The order of the low levels of BeHe₂⁶⁺ (equilateral triangle, R = 1.5 bohr)

Two electrons move in the continuum around fixed nuclei: Be, He(1) and He(2) form an equilateral triangle of side R, where R = 1.5. In atomic units Ĥ = h₁ + h₂ + 1/r₁₂, with h = −∇²/2 − 4/r_Be − 2/r_He(1) − 2/r_He(2). Energies omit the nuclear repulsion, 4/1.5 + 2·8/1.5 ≈ 13.333. The point group is C2v, with Be at (0, 0, 0.65), He(1) at (0, 0.75, −0.65) and He(2) at (0, −0.75, −0.65). Levels are numbered 1¹A₁, 2¹A₁, … in each sector. How much of their order can be proved?

Bounds are rounded outwards (lower ones down, upper ones up). Gaps come from the printed numbers.

The states of h below −1.67 are counted by the eigenvalues above 1 of its Birman–Schwinger kernel. Expanding that in 1950 Sturmians, with a bound on the rest, shows that eigenvalue number 28 is at most 0.973, so there are only 27: 12×a₁ + 6×b₂ + 6×b₁ + 3×a₂. Gaussian orbitals |i⟩ approximate those, and 2×b₂ + 2×b₁ + 3×a₁ more allow for correlation. Bounds on their residuals prove h ≥ Σ eᵢ|i⟩⟨i| − 1.67(1 − P), where P projects on all 34. These are the main ones used below, with their radius about the centre of charge, their mean inverse distance from each kind of centre (which shows where they sit) and their e:

orbital | √⟨r²⟩ | ⟨1/r_Be⟩ | ⟨1/r_He(1)⟩ | e
1a₁ | 0.759 | 3.97 | 0.68 | −10.695
2a₁ | 1.02 | 0.92 | 1.38 | −6.448
1b₂ | 1.16 | 0.78 | 1.39 | −5.551
1b₁ | 1.22 | 1.05 | 0.70 | −4.510
2b₂ | 1.4 | 1.05 | 0.83 | −3.949
3a₁ | 1.6 | 1.07 | 0.59 | −3.923
4a₁ | 1.4 | 1.04 | 0.84 | −3.799
2b₁ | 1.6 | 0.75 | 0.68 | −3.187
5a₁ | 1.7 | 0.67 | 0.78 | −3.139

Without repulsion a configuration has its bare energy, the sum of its e. A state with an electron outside P is only known to lie above −10.695 − 1.67 = −12.365, a ceiling on every bound from these orbitals. Bazley's projection restores part of the repulsion: by Cauchy–Schwarz, 1/r₁₂ is at least the operator that is (Q r₁₂ Q)⁻¹ on a set Q of configurations and 0 elsewhere, so that replacement lowers every level. Here Q holds all 1156 products, and the true Ĥ in the same space gives upper bounds (51 s). Each gap is relative to the level's distance below the one-electron ion at −10.692.

level | leading configuration (uncertified) | its bare energy | lower | upper | gap
1¹A₁ | (1a₁)² 97% | −10.695 − 10.695 = −21.390 | −19.300 | −19.056 | 2.9%
1³A₁ | 1a₁ 2a₁ 99% | −10.695 − 6.448 = −17.143 | −16.385 | −16.364 | 0.37%
2¹A₁ | 1a₁ 2a₁ 97% | −10.695 − 6.448 = −17.143 | −16.298 | −16.242 | 1.0%
1³B₂ | 1a₁ 1b₂ 99% | −10.695 − 5.551 = −16.246 | −15.527 | −15.502 | 0.52%
1¹B₂ | 1a₁ 1b₂ 98% | −10.695 − 5.551 = −16.246 | −15.504 | −15.473 | 0.65%
1³B₁ | 1a₁ 1b₁ 96% | −10.695 − 4.510 = −15.205 | −14.335 | −14.310 | 0.69%
1¹B₁ | 1a₁ 1b₁ 93% | −10.695 − 4.510 = −15.205 | −14.268 | −14.223 | 1.3%
2³A₁ | 1a₁ 3a₁ 64% | −10.695 − 3.923 = −14.618 | −13.798 | −13.776 | 0.71%
2³B₂ | 1a₁ 2b₂ 97% | −10.695 − 3.949 = −14.644 | −13.784 | −13.739 | 1.5%
3³A₁ | 1a₁ 4a₁ 63% | −10.695 − 3.799 = −14.494 | −13.740 | −13.703 | 1.2%
3¹A₁ | 1a₁ 3a₁ 73% | −10.695 − 3.923 = −14.618 | −13.715 | −13.659 | 1.9%
2¹B₂ | 1a₁ 2b₂ 93% | −10.695 − 3.949 = −14.644 | −13.710 | −13.627 | 2.8%
4¹A₁ | 1a₁ 4a₁ 71% | −10.695 − 3.799 = −14.494 | −13.651 | −13.568 | 2.9%
4³A₁ | 1a₁ 5a₁ 96% | −10.695 − 3.139 = −13.834 | −13.240 | −13.208 | 1.3%
5¹A₁ | 1a₁ 5a₁ 87% | −10.695 − 3.139 = −13.834 | −13.227 | −13.180 | 1.9%
2³B₁ | 1a₁ 2b₁ 94% | −10.695 − 3.187 = −13.882 | −13.220 | −13.192 | 1.1%
2¹B₁ | 1a₁ 2b₁ 90% | −10.695 − 3.187 = −13.882 | −13.184 | −13.139 | 1.8%

The same calculation puts every other level at −13.103 or above, so exactly 9·1 + 8·3 = 33 states lie lower, counting each level's spin and spatial degeneracy. The proved order is 1¹A₁ < 1³A₁ < 2¹A₁ < {1³B₂, 1¹B₂} < 1³B₁ < 1¹B₁ < {2³A₁, 2³B₂, 3³A₁, 3¹A₁, 2¹B₂, 4¹A₁} < {4³A₁, 5¹A₁, 2³B₁, 2¹B₁}, with chains of overlapping enclosures in braces. Within braces, 2³A₁ lies below 3³A₁, 3¹A₁ and 2¹B₂; 2³B₂ lies below 3¹A₁ and 2¹B₂; 3³A₁ and 3¹A₁ lie below 4¹A₁; 4³A₁ and 2³B₁ lie below 2¹B₁. Repulsion puts 4³A₁ below 2¹B₁, although 1a₁ 5a₁ starts 0.048 above 1a₁ 2b₁.

Separate Temple–Lehmann bounds with correlated Gaussians narrow 1¹A₁ to [−19.0716810, −19.0716207], 1³A₁ to [−16.3661183, −16.3660606] and 1³B₂ to [−15.504560, −15.504441]. That sharpens the order to 1¹A₁ < 1³A₁ < 2¹A₁ < 1³B₂ < 1¹B₂ < 1³B₁ < 1¹B₁ < {2³A₁, 2³B₂, 3³A₁, 3¹A₁, 2¹B₂, 4¹A₁} < {4³A₁, 5¹A₁, 2³B₁, 2¹B₁}. Within braces, 2³A₁ lies below 3³A₁, 3¹A₁ and 2¹B₂; 2³B₂ lies below 3¹A₁ and 2¹B₂; 3³A₁ and 3¹A₁ lie below 4¹A₁; 4³A₁ and 2³B₁ lie below 2¹B₁.

Where one configuration makes up at least half of both a triplet and a singlet of the same symmetry, the best of these enclosures test Hund's rule. The means are those of the pure configuration in each spin:

configuration | levels | ⟨r₁₂⟩ | ⟨1/r₁₂⟩ | singlet − triplet | lower level
1a₁ 2a₁ | 1³A₁, 2¹A₁ | 1.42, 1.38 | 0.791, 0.922 | [0.0680606, 0.1241183] | triplet
1a₁ 1b₂ | 1³B₂, 1¹B₂ | 1.49, 1.46 | 0.758, 0.807 | [0.000441, 0.031560] | triplet
1a₁ 1b₁ | 1³B₁, 1¹B₁ | 1.26, 1.19 | 0.945, 1.09 | [0.042, 0.112] | triplet
1a₁ 3a₁ | 2³A₁, 3¹A₁ | 1.34, 1.28 | 0.914, 1.09 | [0.061, 0.139] | triplet
1a₁ 2b₂ | 2³B₂, 2¹B₂ | 1.32, 1.26 | 0.930, 1.09 | [0.029, 0.157] | triplet
1a₁ 4a₁ | 3³A₁, 4¹A₁ | 1.56, 1.53 | 0.797, 0.981 | [0.052, 0.172] | triplet
1a₁ 5a₁ | 4³A₁, 5¹A₁ | 1.79, 1.79 | 0.637, 0.662 | [−0.019, 0.060] | undecided
1a₁ 2b₁ | 2³B₁, 2¹B₁ | 1.75, 1.73 | 0.701, 0.762 | [0.008, 0.081] | triplet